The best order of 4 unequal ions in a linear harmonic trap

4 classical particles move on the x axis: 1 of kind A (charge q = 1, trap energy 0.5x² − 0.1x), 1 of kind B (charge q = 2, trap energy x² − 0.2x) and 2 of kind C (charge q = 3, trap energy 1.5x²). A pair at distance r adds qq′/r. Find the order in the ground state, and enclose its energy E₀.

Bounds, including the cost of other orders, are rounded outwards (lower ones down, upper ones up), and the closest rival's energy down and its slack up. Percentages come from the printed bounds.

In a fixed order each pair energy is convex in x′ − x, so it lies above its tangent at trial positions, a constant force qq′/r². The particles then decouple. With G the net force on one from the others and the linear term, minimizing kx²/2 − Gx, where k = q, gives E ≥ E_trial − Σ (kx − G)²/(2k) for that whole order. Take CCBA at −1.56, −0.02, 1.32, 2.42. For each later particle, a row gives the distance, the pair energy and the force on that particle.
C₁ | 1.54, 5.84416, 3.795 | 2.88, 2.08333, 0.723 | 3.98, 0.75377, 0.189
C₂ | 1.34, 4.47761, 3.342 | 2.44, 1.22951, 0.504
B₃ | 1.1, 1.81818, 1.653
particle | G | kx | slack
C₁ | −4.707 | −4.68 | 0.00012
C₂ | −0.051 | −0.06 | 1.4×10⁻⁵
B₃ | 2.612 | 2.64 | 0.00020
A₄ | 2.446 | 2.42 | 0.00034
The rows' pair energies sum to 8.68126 + 5.70712 + 1.81818, and the trap adds 7.81560. The minimum for CCBA is therefore in [24.0214, 24.0222].

trial for CCBA | lower | upper | gap/E₀
equal spacing 1.3 from −1.45, matched to the equilibrium | 22.6 | 24.4 | 7.5%
equilibrium rounded to 0.1 | 23.948 | 24.038 | 0.37%
equilibrium rounded to 0.01 | 24.02147 | 24.02216 | 0.0029%
equilibrium rounded to 0.001 | 24.0220130 | 24.0220228 | 4.1×10⁻⁵%

The closest rival, ACCB, taken at −2.25, −0.97, 0.52, 1.96, has the unbalanced forces 0.015, −0.012, −0.009, −0.015, so it can't go below its energy less its slack, 24.179 − 0.001 = 24.178. Certifying all 12 orders at their equilibria, in interval arithmetic, took 0.02 s.
rank | order | spacings | E, at least
1 | CCBA | 1.54, 1.34, 1.11 | 24.0220207
2 | ACCB | 1.28, 1.49, 1.44 | 24.179
3 | CCAB | 1.53, 1.09, 0.99 | 24.246
4 | CBCA | 1.35, 1.28, 1.30 | 24.423
5 | CACB | 1.11, 1.05, 1.42 | 24.441
6 | BCCA | 1.40, 1.48, 1.31 | 24.483
7 | ACBC | 1.27, 1.30, 1.33 | 24.776
8 | ABCC | 1.09, 1.30, 1.53 | 25.002
9 | CABC | 1.09, 0.89, 1.30 | 25.07
10 | CBAC | 1.33, 0.89, 1.07 | 25.09
11 | BCAC | 1.38, 1.06, 1.09 | 25.10
12 | BACC | 0.97, 1.05, 1.52 | 25.24
The first equilibrium's energy is at most 24.0220208. So 24.0220207 ≤ E₀ ≤ 24.0220208, and the ground state is CCBA. Any other order costs at least 0.15 more, about 0.62% of E₀.